Weighted cluster bounds for the extended Hubbard model on the Union Jack lattice at n = 5/4

Spin-½ electrons move on an infinite two-dimensional lattice with sites A and B in each cell. Each cell's bonds, with the far end's cell offset in brackets, are of two types:
  α (half-diagonals): A–B, B–A(1,0), B–A(0,1), B–A(1,1), with t = 1, V = 1.5
  β (sides): A–A(1,0), A–A(0,1), with t = 0.25, V = 0.38
Coordination numbers are 8 for A, and 4 for B.

  H = Σ_bonds [−t T_ij + V n_i n_j] + Σ_sites U d_i,

with T_ij = Σ_σ (c†_iσ c_jσ + h.c.), n_i = n_i↑ + n_i↓ and d_i = n_i↑ n_i↓. Here U = 2. There are n = 5/4 electrons per site, or 5/2 per cell, and e is the ground-state energy per site. How well do clusters of 2 to 8 sites bound e from below?

Bounds are rounded outwards (lower ones down, upper ones up), and levels are rounded down unless marked “about”. Unless stated otherwise, gaps and percentages come from the printed numbers.

Single bonds. Sharing each site's terms equally among its bonds writes H − μ Σ n_i, with μ = 7.6, as a sum of two-site operators h.
  α, 4 per cell (1 = A, 2 = B): h = −T_12 + 1.5 n_1 n_2 + 0.25 d_1 + 0.5 d_2 − 0.95 n_1 − 1.9 n_2. Its covalent and two ionic singlets form [[−1.35, −√2, −√2], [−√2, −1.65, 0], [−√2, 0, −3.3]]. With N = 0 to 4 electrons the lowest levels are 0, −1.425 − 0.025√1961 ≥ −2.5321, −4.2428, −0.9 − 0.05√449 ≥ −1.9595 and 1.05.
  β, 2 per cell (1 = A, 2 = A): h = −0.25 T_12 + 0.38 n_1 n_2 + 0.25(d_1 + d_2) − 0.95(n_1 + n_2). Its covalent and even ionic singlets form [[−1.52, −0.5], [−0.5, −1.65]]. The levels are 0, −1.2, −2.0893, −2.09 and −1.78.
A cell has ⟨Σ n_i⟩ = 2.5, so e ≥ [4 × (−4.2428) + 2 × (−2.09) + 7.6 × 2.5]/2 = −1.0756.

Upper bounds come from trial states. Uncorrelated sites, filled at random so as to minimize just the on-site terms, have energy 5.78125. A Hartree–Fock state in a doubled cell (local spins up to 0.47, a net spin of 0.12 per site, densities that differ by up to 0.91 on equivalent sites) gives e ≤ 3.6034. Separate strips holding 7/9 of the bonds, in matrix-product states of bond dimension 50, give e ≤ 3.6989. A gap is the distance from a lower bound to 3.6034, relative to the energy 5.78125 − 3.6034 ≈ 2.1779 gained over the uncorrelated sites.

Anderson's clusters. Averaging a ground state over the lattice's symmetries keeps its energy and gives equivalent terms equal means. So if a cluster operator h has the same total coefficient, for each type of term, as one cell of H − μ Σ n_i, then 2e − 2.5μ = ⟨h⟩, which is at least the lowest level λ of h over all sectors of particle number and Sᶻ. Each bound has its own best μ, and a cluster's means refer to a mixture of the lowest states of h with the right density. The table gives the lower bound on e when each total is shared equally, and when the shares are optimized. Sites are named by position, so B10 is site B of cell (1,0).
row | sites | shape | bonds | largest sector | equal weights | optimized | gap | seconds
(a) | A00 B00 A01 | triangle | 2α 1β | 9 | 2.7492 | 2.7492 | 39% | <0.1
(b) | B00 A01 B01 A11 | two triangles | 4α 1β | 36 | 3.0302 | 3.0302 | 26% | <0.1
(c) | A00 B00 A01 A10 | two triangles | 3α 2β | 36 | 3.1035 | 3.2614 | 16% | <0.1
(d) | A00 B00 A01 B01 A11 | three triangles | 5α 2β | 100 | 2.1292 | 3.3062 | 14% | 0.4
(e) | A00 B00 A01 A10 A11 | four triangles | 4α 4β | 100 | 3.4640 | 3.4640 | 6.4% | <0.1
(f) | B00 A01 B01 A10 B10 A11 | four triangles | 7α 2β | 400 | 2.6643 | 3.3301 | 13% | 0.5
(g) | A00 B00 A01 B01 A10 A11 | five triangles | 6α 4β | 400 | 2.2507 | 3.4763 | 5.8% | 0.8
(h) | B00 A01 B01 A02 B02 A11 A12 | six triangles | 8α 4β | 1225 | 3.1013 | 3.4821 | 5.6% | 1
(i) | A00 B00 A01 B01 A02 A10 A11 | six triangles | 7α 5β | 1225 | 2.5284 | 3.4816 | 5.6% | 5
(j) | B00 A01 B01 A02 B02 A11 B11 A12 | seven triangles | 10α 4β | 4900 | 2.7843 | 3.4899 | 5.2% | 14
(k) | A00 B00 A01 B01 A02 A10 A11 A12 | eight triangles | 8α 7β | 4900 | 2.7195 | 3.4953 | 5.0% | 7
With equal weights (d), (f), (g), (h), (i), (j) and (k) each lose to some smaller cluster. Optimized, (g) with 6 sites beats every equal-weight row.

Number the sites as listed, from 1. Row (c) has bonds α 12 23 24, β 13 14. Its optimized weights, at μ = 12.55, round to
  h = −1.48 T_12 − 2.52(T_23 + T_24)/2 − 0.5(T_13 + T_14)/2 + 0.53 d_1 + 1.47(d_3 + d_4)/2 + 2 d_2 + 2.07 n_1 n_2 + 3.93(n_2 n_3 + n_2 n_4)/2 + 0.76(n_1 n_3 + n_1 n_4)/2 − 4.65 n_1 − 7.9(n_3 + n_4)/2 − 12.55 n_2.
With 0, 1, 2, … electrons the lowest levels are about 0.00, −13.18, −24.36, −24.811, −24.854, −24.842, −24.853, −22.78, −19.16. The proved minimum gives e ≥ [−24.8544 + 12.55 × 2.5]/2 = 3.2603. A separate certificate, not shown, has less rounded coefficients, and its own minimum over all particle numbers gives 3.2614.

Row (f) has bonds α 12 14 16 23 36 45 56, β 26 46. Its optimized weights, at μ = 12.87, round to
  h = −2.16(T_12 + T_14)/2 − 1.26 T_16 − 0.28(T_23 + T_45)/2 − 0.3(T_36 + T_56)/2 − 0.5(T_26 + T_46)/2 + 1.48(d_2 + d_4)/2 + 0.52 d_6 + 2.16 d_1 − 0.16(d_3 + d_5)/2 + 3.29(n_1 n_2 + n_1 n_4)/2 + 2.35 n_1 n_6 + 0.48(n_2 n_3 + n_4 n_5)/2 − 0.12(n_3 n_6 + n_5 n_6)/2 + 0.76(n_2 n_6 + n_4 n_6)/2 − 7.88(n_2 + n_4)/2 − 4.99 n_6 − 12.2 n_1 − 0.67(n_3 + n_5)/2.
The levels are about 0.00, −12.69, −23.26, −24.15, −24.89, −25.15, −25.467, −25.516, −25.513, −25.36, −25.24, −23.58, −20.44. The proved minimum gives e ≥ [−25.5164 + 12.87 × 2.5]/2 = 3.3293. A separate certificate with less rounded coefficients gives 3.3301.

Row (g) has bonds α 12 23 25 26 34 46, β 13 15 36 56. Its optimized weights, at μ = 12.63, round to
  h = −1.89(T_12 + T_25)/2 − 1.9(T_23 + T_26)/2 − 0.21(T_34 + T_46)/2 − 0.23(T_13 + T_56)/2 − 0.14 T_15 − 0.13 T_36 + 0.83(d_1 + d_5)/2 + 1.17(d_3 + d_6)/2 + 1.92 d_2 + 0.08 d_4 + 2.84(n_1 n_2 + n_2 n_5)/2 + 3.16(n_2 n_3 + n_2 n_6)/2 + 0.38(n_1 n_3 + n_5 n_6)/2 + 0.11 n_1 n_5 + 0.27 n_3 n_6 − 5.89(n_1 + n_5)/2 − 6.74(n_3 + n_6)/2 − 12.38 n_2 − 0.25 n_4.
The levels are about 0.00, −12.76, −23.64, −24.06, −24.41, −24.55, −24.626, −24.623, −24.579, −24.40, −24.41, −22.61, −19.48. The proved minimum gives e ≥ [−24.6259 + 12.63 × 2.5]/2 ≥ 3.4745. A separate certificate with less rounded coefficients gives 3.4763.

Row (k) has bonds α 12 23 26 27 34 45 47 48, β 13 16 35 37 58 67 78. In its certificate, at μ = 12.42, h is the sum over rows of the coefficient times the average of the operators.
operators | equal share | mean at equal shares (uncertified) | optimized coefficient, rounded
T_ij on α bonds, total −4:
  T_12, T_26, T_45, T_48 | 1/2 | 0.71 | −1.89
  T_23, T_27, T_34, T_47 | 1/2 | 0.51 | −2.11
T_ij on β bonds, total −0.5:
  T_13, T_35, T_67, T_78 | 4/7 | 0.18 | −0.25
  T_16, T_58 | 2/7 | −1.21 | −0.11
  T_37 | 1/7 | 0.15 | −0.14
d_i on A, total 2:
  d_1, d_5, d_6, d_8 | 2/3 | 0.13 | 0.72
  d_3, d_7 | 1/3 | 0.002 | 1.28
n_i n_j on α bonds, total 6:
  n_1 n_2, n_2 n_6, n_4 n_5, n_4 n_8 | 1/2 | 1.82 | 2.63
  n_2 n_3, n_2 n_7, n_3 n_4, n_4 n_7 | 1/2 | 0.11 | 3.37
n_i n_j on β bonds, total 0.76:
  n_1 n_3, n_3 n_5, n_6 n_7, n_7 n_8 | 4/7 | 0.09 | 0.43
  n_1 n_6, n_5 n_8 | 2/7 | 1.08 | 0.09
  n_3 n_7 | 1/7 | 0.01 | 0.24
n_i on A, total −12.42:
  n_1, n_5, n_6, n_8 | 2/3 | 1.08 | −5.36
  n_3, n_7 | 1/3 | 0.08 | −7.06
The terms that leave no choice add 2(d_2 + d_4)/2 − 12.42(n_2 + n_4)/2.
The levels are about 0.00, −6.67, −13.02, −18.51, −23.74, −23.95, −24.033, −24.059, −24.060, −24.01, −23.92, −23.75, −23.57, −23.11, −22.44, −20.82, −18.64. The proved minimum gives e ≥ [−24.0597 + 12.42 × 2.5]/2 ≥ 3.4951. A separate certificate with less rounded coefficients gives 3.4953. Equal weights let ⟨n_1 n_2⟩ exceed ⟨n_2 n_3⟩ by 1.71, and the optimum brings both to about 1.21.

Reweighting (k) gains 0.7758, or 88% of its gap at equal weights. By the unrounded bounds of separate runs, reweighting only n_i gives 98% of that gain, only n_i n_j gives 98%, only d_i gives 12% and only T_ij gives 6%. Reweighting all but n_i gives 99%, all but n_i n_j gives over 99%, all but d_i gives 99% and all but T_ij gives 99%.

The gap 0.1081 of (k) splits among the terms of H by the difference of their uncertified means:
term | coefficient per site | mean in the bound | in the best trial state | part of the gap
T_ij on α bonds | −2 | 0.592 | 0.373 | 0.438
T_ij on β bonds | −0.25 | 0.096 | 0.018 | 0.020
d_i on A | 1 | 0.067 | 0.033 | −0.034
d_i on B | 1 | 0.801 | 0.900 | 0.099
n_i n_j on α bonds | 3 | 1.215 | 1.121 | −0.282
n_i n_j on β bonds | 0.38 | 0.505 | 0.154 | −0.133

Result: 3.4953 ≤ e ≤ 3.6034, a gap of 5.0%. The lower bound comes from the separate certificate for row (k).